Spin-3/2 Ising model on the oblique lattice, with J₁, J₂, J₃, h and D

The infinite oblique lattice consists of the integer points (x, y), with metric R² = 3x² + 2xy + 4y². Each site has a doubled spin S = ±1 or ±3, and H = Σ J SᵢSⱼ + Σ D Sᵢ² − Σ h Sᵢ, counting each pair once, with couplings labelled by symmetry class.

class | R² | example | pairs per site
1 | 3 | (0,0) to (1,0) | 1
2 | 4 | (0,0) to (0,1) | 1
3 | 5 | (1,0) to (0,1) | 1

Bound the ground-state energy per site, E₀, for (J₁, J₂, J₃, h, D) = (20, 7, 8, 187, 7), (5, −5, −5, 2, 6), (−4, 2, 2, 1, 2) and (4, −1, −2, 5, 1).

With spatial averages M = ⟨S⟩, Q = ⟨S²⟩ and C = ⟨SᵢSⱼ⟩, the energy per site is E = J₁C₁ + J₂C₂ + J₃C₃ − hM + DQ. An inequality that holds in every state of a small cluster can be averaged over all the cluster's symmetry images. That makes it a linear constraint on these moments in any configuration, periodic or not. Below, a, b, c, … are the values on a cluster's sites, in order, and brackets give the classes of their pairs. Each step adds a constraint that the last optimum violates, and minimizes E again. The steps were picked from a wider search, with the final certificate known.

For (20, 7, 8, 187, 7), E = −187M + 7Q + 20C₁ + 7C₂ + 8C₃. Term by term, E ≥ −869 at the moments (M, Q, C₁, C₂, C₃) = (3, 1, −9, −9, −9).
On the site a (0,0), ⟨(a−2)²⟩ = 4 − 4M + Q ≥ 1, as the sum is odd, so L₁ = 3 − 4M + Q ≥ 0. It was −8 at the last optimum; now linear programming gives E ≥ −813 at (3, 9, −9, −9, −9).
On (0,0), (1,0) [in class 1], −3a − 3b + ab ≥ −9 in all 4² states, so L₂ = 9 − 6M + C₁ ≥ 0. It was −18; now E ≥ −453 at (3, 9, 9, −9, −9).
On (1,0), (0,1) [in class 3], −3a − 3b + ab ≥ −9 in all 4² states, so L₃ = 9 − 6M + C₃ ≥ 0. It was −18; now E ≥ −327 at (1, 1, −3, −9, −3).
On (0,0), (0,1) [in class 2], −3a − 3b + ab ≥ −9 in all 4² states, so L₄ = 9 − 6M + C₂ ≥ 0. It was −6; now E ≥ −308 at (0, 1, −9, −9, −9).
On the triangle a (0,0), b (1,0), c (0,1) [ab in class 1; ac in 2; bc in 3], (a+b+c−4)² ≥ 1 gives L₅ = 15 − 24M + 3Q + 2C₁ + 2C₂ + 2C₃ ≥ 0. It was −36; now E ≥ −234 at (2, 5, 3, 3, 3).
On the sites of L₅, (a+b+c−6)² ≥ 1 gives L₆ = 35 − 36M + 3Q + 2C₁ + 2C₂ + 2C₃ ≥ 0. It was −4; now E ≥ −697/3 at (5/3, 19/3, 1, 1, 1).
The certificate is E + 697/3 = (46/3)L₂ + (10/3)L₃ + (7/3)L₄ + (23/12)L₅ + (5/12)L₆, in which no term is negative. From above, a search of periodic cells suggests S = −1 where x − y ≡ 0 mod 3; otherwise S = +3 (3-site cell). Per cell SᵢSⱼ sums to 3 over 3, 3 over 3 and 3 over 3 pairs, which matches the optimum, so E₀ = −697/3.
Relative to the ordering energy (a uniformly random configuration’s energy minus this one’s), 35 + 697/3 = 802/3, the gap went 238%, 217%, 83%, 35%, 28%, 0.62%, 0, and dropping one constraint reopens it to 62% (L₂), 7.2% (L₃), 3.5% (L₄), 14% (L₅) or 0.62% (L₆). For general couplings the multipliers are (3J₁ − 2D)/3 on L₂, (3J₃ − 2D)/3 on L₃, (3J₂ − 2D)/3 on L₄, (6J₁ + 6J₂ + 6J₃ − h)/12 on L₅ and (h + 4D − 6J₁ − 6J₂ − 6J₃)/12 on L₆. Varying h alone, the proof holds for 182 ≤ h ≤ 210. Below 182 the structure is beaten by S = −3 where x − y ≡ 0 mod 3; otherwise S = +3 (3-site cell), with moments (1, 9, −3, −3, −3).

For (5, −5, −5, 2, 6), E = −2M + 6Q + 5C₁ − 5C₂ − 5C₃. With L₁ to L₆, E ≥ −129 at (0, 1, −9, 9, 9).
On the sites of L₄, (a−b+1)² ≥ 1 gives L₇ = Q − C₂ ≥ 0. It was −8; now E ≥ −89 at (0, 1, −9, 1, 9).
On the sites of L₂, (a+b−1)² ≥ 1 gives L₈ = −2M + Q + C₁ ≥ 0. It was −8; now E ≥ −81 at (0, 9, −9, 9, 9).
On the sites of L₅, (a+b−c)² ≥ 1 gives L₉ = −1 + 3Q + 2C₁ − 2C₂ − 2C₃ ≥ 0. It was −28; now E ≥ −47/3 at (7/3, 9, 5, 9, 9).
On the sites of L₅, (a+b−c−2)² ≥ 1 gives L₁₀ = 3 − 4M + 3Q + 2C₁ − 2C₂ − 2C₃ ≥ 0. It was −16/3; now E ≥ −13 at (1, 9, −3, 9, 1).
On the sites of L₅, ab − ac − bc ≥ −9 in all 4³ states, so L₁₁ = 9 + C₁ − C₂ − C₃ ≥ 0. It was −4; now E ≥ −9 at (1, 19/3, −3, 19/3, −1/3).
On the parallelogram a (0,0), b (1,0), c (−1,1), d (0,1), add these lines, whose means follow the arrows:
  −4(b + c) → −8M
  3(a² + d²) + b² + c² → 8Q
  4(ab + cd) → 8C₁
  −8ad → −8C₂
  −4(ac + bd) → −8C₃
Over 4⁴ states the least sum is −24, so L₁₂ = 3 − M + Q + C₁ − C₂ − C₃ ≥ 0. It was −2/3; now E ≥ −23/3 at (1/3, 19/3, −17/3, 19/3, −3).
The certificate is E + 23/3 = (4/3)L₉ + (1/3)L₁₁ + 2L₁₂. Take S = −3 where 2x + y ≡ 0, 1 mod 6; S = +3 for 3, 4; otherwise S = +1 (6-site cell). Per cell SᵢSⱼ sums to −18 over 6, 18 over 6 and 18 over 6 pairs, and the moments are (1/3, 19/3, −3, 3, 3), so E₀ = −23/3.
Relative to the ordering energy, 30 + 23/3 = 113/3, the gap went 322%, 216%, 195%, 21%, 14%, 3.5%, 0, and dropping one constraint reopens it to 41% (L₉), 3.5% (L₁₁) or 3.5% (L₁₂). The simpler choice of S = +3 where x + y ≡ 0 mod 2; otherwise S = +1 (2-site cell) has moments (2, 5, 3, 3, 5), so the certificate's nonzero terms are L₉ = 4, L₁₁ = 4 and L₁₂ = 1, and it lies (4/3)·4 + (1/3)·4 + 2·1 = 26/3 above the lower bound.

For (−4, 2, 2, 1, 2), E = −M + 2Q − 4C₁ + 2C₂ + 2C₃. With L₁ to L₁₂, E ≥ −70 at (0, 1, 9, −9, −9).
On the sites of L₂, (a−b+1)² ≥ 1 gives L₁₃ = Q − C₁ ≥ 0. It was −8; now E ≥ −54 at (0, 9, 9, −9, −9).
The certificate is E + 54 = (1/6)L₃ + 2L₁₃ + 2(9 − C₁) + 2(9 + C₂) + (11/6)(9 + C₃). Take S = −3 where y ≡ 0 mod 2; otherwise S = +3 (2-site cell). Per cell SᵢSⱼ sums to 18 over 2, −18 over 2 and −18 over 2 pairs, which matches the optimum, so E₀ = −54.
Relative to the ordering energy, 10 + 54 = 64, the gap went 25%, 0, and dropping one constraint reopens it to 25% (L₁₃). Dropping just L₃ costs nothing. As Q = 9 + L₁₃ − (9 − C₁), and Q ≤ 9 always, any configuration within ε of E₀ has 9 − (1/2)ε ≤ Q ≤ 9.

For (4, −1, −2, 5, 1), E = −5M + Q + 4C₁ − C₂ − 2C₃. With L₁ to L₁₃, E ≥ −36 at (0, 9, −9, −9, 9).
The certificate is E + 36 = (5/2)L₈ + L₁₁ + (3/2)(9 − Q) + (1/2)(9 + C₁) + (9 − C₃). Take S = −3 where x + y ≡ 0 mod 2; otherwise S = +3 (2-site cell). Per cell SᵢSⱼ sums to −18 over 2, −18 over 2 and 18 over 2 pairs, which matches the optimum, so E₀ = −36.
Relative to the ordering energy, 5 + 36 = 41, dropping one constraint reopens the gap to 6.5% (L₈) or 7.3% (L₁₁). The simpler choice of S = +3 everywhere has moments (3, 9, 9, 9, 9), so the certificate's nonzero terms are L₈ = 12 and 9 + C₁ = 18, and it lies (5/2)·12 + (1/2)·18 = 39 above the lower bound.

The searches whose results were kept took 0.2 s.